Three-photon Rabi model: can a converged truncation be trusted?

A doublet (σz = ±1, σ₊ = σ₋† = |↑⟩⟨↓|) couples to an untruncated oscillator a. In units of a's quantum,
H = a†a + 1.5σz + 0.02(a³ + a†³)(σ₊ + σ₋).
Among the states that H connects to |2,↓⟩ (two quanta), the lowest level seems to settle when a few are kept. Is that plateau the sector's ground energy?

Bounds are rounded outwards (lower ones down, upper ones up).

a³σ₊ annihilates |2,↓⟩, and a†³σ₊ and a†³σ₋ alternately generate |2,↓⟩, |5,↑⟩, |8,↓⟩, |11,↑⟩, |14,↓⟩, …. In this chain d(n) = ⟨n|H|n⟩ and β(n) = ⟨n−1|H|n⟩², counting sites from 0.
|6j+2,↓⟩: d(2j) = (6j+2) − 1.5 = 6j + 0.5, β(2j) = 0.0004(6j+2)(6j+1)(6j).
|6j+5,↑⟩: d(2j+1) = (6j+5) + 1.5 = 6j + 6.5, β(2j+1) = 0.0004(6j+5)(6j+4)(6j+3).
Thus d = 0.5, 6.5, 6.5, 12.5, 12.5, 18.5, 18.5, 24.5, … and β = 0, 0.024, 0.1344, 0.396, 0.8736, 1.632, 2.736, 4.2504, ….

Cut after sites 1, 2, 3, 4, 6 and 8, the chain gives the upper bounds 0.49600267, 0.49598772, 0.49598764, 0.49598764, 0.49598764 and 0.49598764.

Further along, a flat wave of alternating sign has about this energy:
n | (d(n) + d(n+1))/2 | β(n+1) | β(n+2) | mean d minus both √β
4 | 15.5 | 1.632 | 2.736 | 12.6
20 | 63.5 | 104.832 | 120.2784 | 42.3
100 | 303.5 | 11237.664 | 11573.6544 | 89.9
400 | 1203.5 | 698134.584 | 703366.2144 | −471
2000 | 6003.5 | 86572912.824 | 86702750.5344 | −12612

Far out, d grows as 6j and √β as √0.0864·j^(3/2). Put the amplitudes 1, −1, … on the 2 sites from n = 2j, which have one link between them. The energy is (Σd − 2Σ√β)/2:
j | Σd | Σ√β ≥ | energy ≤
50 | 607 | 106 | 197.5
250 | 3007 | 1166.54 | 337.0
500 | 6007 | 3292.91 | −289.4
1000 | 12007 | 9304.45 | −3300.9
5000 | 60007 | 103943.83 | −73940.3
Its leading term is (0 − 2·√0.0864/2)j^(3/2) ≈ −0.294j^(3/2), which tends to −∞. So H has no lower bound in this sector, and 0.49598764 is not a ground-state energy.

Longer cuts give 0.49598764 after site 180, −151.37 after site 300 and −1189 after site 600.